Spectral gap of a quantum graph with 13 vertices and 14 wires

The wires are AB, BH, CE, DG of length 1; AC, AE, BI, DJ, EK, FH, FL of length 2; CD, CF, HM of length 4. The Hamiltonian is −d²/dx², with ψ continuous and outgoing slopes that add up to zero at each vertex, so λ₁ = 0. Bound the gap λ₂. Which wire's length matters most?

Bounds are rounded outwards (lower ones down, upper ones up). Percentages and ratios come from the printed bounds.

Cutting BI, CD, DG, DJ, EK, FL or HM disconnects the graph, so rearrangement compares it only with an interval of the same length 30 (Nicaise): λ₂ ≥ π²/900 ≥ 0.0109.

From above, take ψ linear on each wire, with A = −1, B = −3, C = 1, D = 11, E = 0, F = −4, G = 11, H = −4, I = −3, J = 12, K = 0, L = −4, M = −7.

wire | ℓ | ∫ψ′² | ∫ψ | ∫ψ²
AB | 1 | 4 | −2 | 13/3
AC | 2 | 2 | 0 | 2/3
AE | 2 | 1/2 | −1 | 2/3
BH | 1 | 1 | −7/2 | 37/3
BI | 2 | 0 | −6 | 18
CD | 4 | 25 | 24 | 532/3
CE | 1 | 1 | 1/2 | 1/3
CF | 4 | 25/4 | −6 | 52/3
DG | 1 | 0 | 11 | 121
DJ | 2 | 1/2 | 23 | 794/3
EK | 2 | 0 | 0 | 0
FH | 2 | 0 | −8 | 32
FL | 2 | 0 | −8 | 32
HM | 4 | 9/4 | −22 | 124
all | 30 | 85/2 | 2 | 2414/3

With its mean removed, λ₂ ≤ (85/2)/(2414/3 − 2²/30) = 1275/24136 ≤ 0.05283.

On all such functions, ∫ψ′² − 0.051∫ψ² has the diagonal (1.915, 2.432, 1.813, 1.631, 1.915, 1.114, 0.983, 1.631, 0.466, 0.466, 0.466, 0.466, 0.182) and the off-diagonals −1.0085 for ℓ = 1, −0.517 for ℓ = 2 and −0.284 for ℓ = 4. Of its pivots 1.92, 1.90, 1.63, 1.58, 0.847, 1.01, 0.315, 0.615, 0.091, −0.324, 0.357, 0.162, 0.013, one is negative, so these functions' gap exceeds 0.051. The rest of a general ψ vanishes at the vertices, adds its energy without a cross term, and costs at least π²/16. By Cauchy–Schwarz, 1/λ₂ ≤ 1/0.051 + 16/π², so λ₂ ≥ 0.04710. Dividing the wires into equal elements, the same two arguments give:

length | nodes | lower | upper | width/upper | time
1 | 29 | 0.05007 | 0.05033 | 0.52% | 2 ms
1/2 | 59 | 0.050108 | 0.050172 | 0.13% | 3 ms
1/4 | 119 | 0.050116 | 0.050133 | 0.034% | 9 ms
1/8 | 239 | 0.0501187 | 0.0501228 | 0.0082% | 40 ms

On a wire of length ℓ, a solution of energy k² is fixed by its end values, which allows an exact count. The number of levels below k² is Σ⌊kℓ/π⌋ plus the number of negative Gaussian pivots of the vertex matrix with diagonal Σ cot kℓ and off-diagonals −1/sin kℓ.

Here every kℓ is below π, so only the pivots count.

k | pivots, A to M | count
0.22387 | 8.56, 8.49, 7.28, 7.05, 3.77, 4.49, 1.40, 2.71, 0.384, −1.62, 1.57, 0.705, 0.00014 | 1
0.22388 | 8.56, 8.49, 7.28, 7.05, 3.77, 4.49, 1.40, 2.71, 0.384, −1.62, 1.57, 0.705, −0.00023 | 2

The count alone gives 0.0501177 ≤ λ₂ ≤ 0.0501223, and its lower bound is 4.6 times the first one. The elements' best lower bound is sharper, so in all 0.0501187 ≤ λ₂ ≤ 0.0501223.

Shortening a wire cannot lower λ₂. Here each in turn loses a length of 1/2.

wire | trial ψ at its vertices | new λ₂ ≥ | new λ₂ ≤ | change of midpoint
CD | 1, 11 | 0.055692 | 0.055694 | +11%
CF | 1, −4 | 0.050997 | 0.050999 | +1.8%
HM | −4, −7 | 0.051374 | 0.051375 | +2.5%
AB | −1, −3 | 0.051969 | 0.051971 | +3.7%
AC | −1, 1 | 0.050913 | 0.050914 | +1.6%
AE | −1, 0 | 0.050474 | 0.050475 | +0.71%
BH | −3, −4 | 0.051375 | 0.051376 | +2.5%
CE | 1, 0 | 0.050462 | 0.050463 | +0.68%
DJ | 11, 12 | 0.054634 | 0.054635 | +9.0%
BI | −3, −3 | 0.050441 | 0.050442 | +0.64%
DG | 11, 11 | 0.053992 | 0.053993 | +7.7%
EK | 0, 0 | 0.050119 | 0.050120 | unresolved
FH | −4, −4 | 0.050661 | 0.050662 | +1.1%
FL | −4, −4 | 0.050577 | 0.050578 | +0.91%

Among these, the largest rise is 11%, for CD.